Glauber dynamics of the Ising ferromagnet in a field on the kagome lattice

Every site of the kagome lattice (each site has 4 neighbours) has a spin + or −. A configuration's weight has a factor 5/3 per bond with equal spins and 3 per +. At rate 1 each site is redrawn given the rest. Bound the generator's least nonzero decay rate Δ, for all large periodic systems whose sides are multiples of 6 cells.

All bounds and ranges are rounded outwards (lower limits down, upper ones up). The percentage width comes from the printed bounds.

Dobrushin's bound. A one-site difference between two coupled copies heals at rate 1. It spreads to a neighbour no faster than its influence, the total variation by which it changes that neighbour's law. So Δ ≥ 1 − Σ influence. Throughout, outside neighbours are treated as independent, even if shared or adjacent, which only adds cases. A site's law, as one neighbour (the partner) changes, with one row for each value of its odds:
other neighbours | odds +:− without the partner | P(+) if the partner is +, − | influence
+++ | 125:9 | 625/652, 25/28 | 75/1141
++− | 5:1 | 25/28, 3/4 | 1/7
+−− | 9:5 | 3/4, 27/52 | 3/13
−−− | 81:125 | 27/52, 243/868 | 675/2821
With the largest influences rounded up, 1 − (4·0.2393) gives Δ ≥ 0.0428.

Pairs. Minus the generator is a sum H of projectors hₓ = 1 − (conditional average over site x), which commute unless adjacent, so H² ≥ H + Σ{h,h′} over bonds. Also {h,h′} ≥ −c(h + h′), with c the two sites' maximal correlation given the rest. The largest distinct values:
their odds without each other | joint weights | c²
81:125, 81:125 | [[6561,6075], [6075,15625]] | 0.05725
So the largest c equals the largest influence, and this gains nothing on Dobrushin.

The coefficient of h may depend on the other sites, which h leaves alone. An exact check shows {h,h′} + ah + a′h′ ≥ 0 with these a, listed by the site's odds without its partner, for partner +, −:
125:9 → 0.19, −0.01; 5:1 → 0.25, 0.04; 9:5 → 0.33, 0.11; 81:125 → 0.4, 0.19
Over its bonds, a site's a add up to 4·0.19 = 0.76 amid ++++; −0.01 + 3·0.25 = 0.74 amid +++−; 2·0.04 + 2·0.33 = 0.74 amid ++−−; 3·0.11 + 0.4 = 0.73 amid +−−−; 4·0.19 = 0.76 amid −−−−. The largest possible sum is 0.76, so Δ ≥ 0.24.

Clusters. A semidefinite program shares the products in H² among the bonds and the connected sets of k sites, so that each set's Σb{h,h′} + Σah is ≥ 0 for every boundary. Then Δ ≥ 1 − Σa, summed over the sets that contain a site.
k | shapes | boundary cases | Δ ≥ (each a constant) | Δ ≥ (each a depends on the neighbours) | unknowns in the latter | seconds
2 | 1 | 10 | 0.0428 | 0.278 | 8 | 0.03
3 | 2 | 50 | 0.0604 | 0.363 | 37 | 0.1
4 | 2 | 136 | 0.127 | 0.459 | 68 | 2
5 | 4 | 517 | 0.202 | 0.569 | 154 | 42
Without the positive products of non-neighbours, k = 5 gives 0.357.

Upper bound. Δ ≤ ⟨H²⟩/⟨H⟩ for any test function. Take Σεₓuₓ, with u = 1, −1 on +, − and ε of one sign. With dₓ = hₓuₓ, the ratio is 1 + 2Σ_bonds Re(ε*ε′)⟨dd′⟩/Σ_sites |ε|²⟨d²⟩. Each average lies between its extremes over all boundary conditions of a surrounding patch:
patch | ⟨d²⟩ | ⟨dd′⟩ | Δ ≤
7 sites (0.01 s) | 0.207 to 0.493 | −0.08 to −0.0172 | 0.861
10 sites (0.01 s) | 0.21 to 0.398 | −0.058 to −0.0177 | 0.823
14 sites (0.02 s) | 0.214 to 0.285 | −0.0385 to −0.0181 | 0.746
20 sites (0.9 s) | 0.215 to 0.248 | −0.0246 to −0.0185 | 0.702
Per cell, the last is 1 + (−12·0.0185)/(3·0.248). So 0.569 ≤ Δ ≤ 0.702, a width of 19% of the upper bound.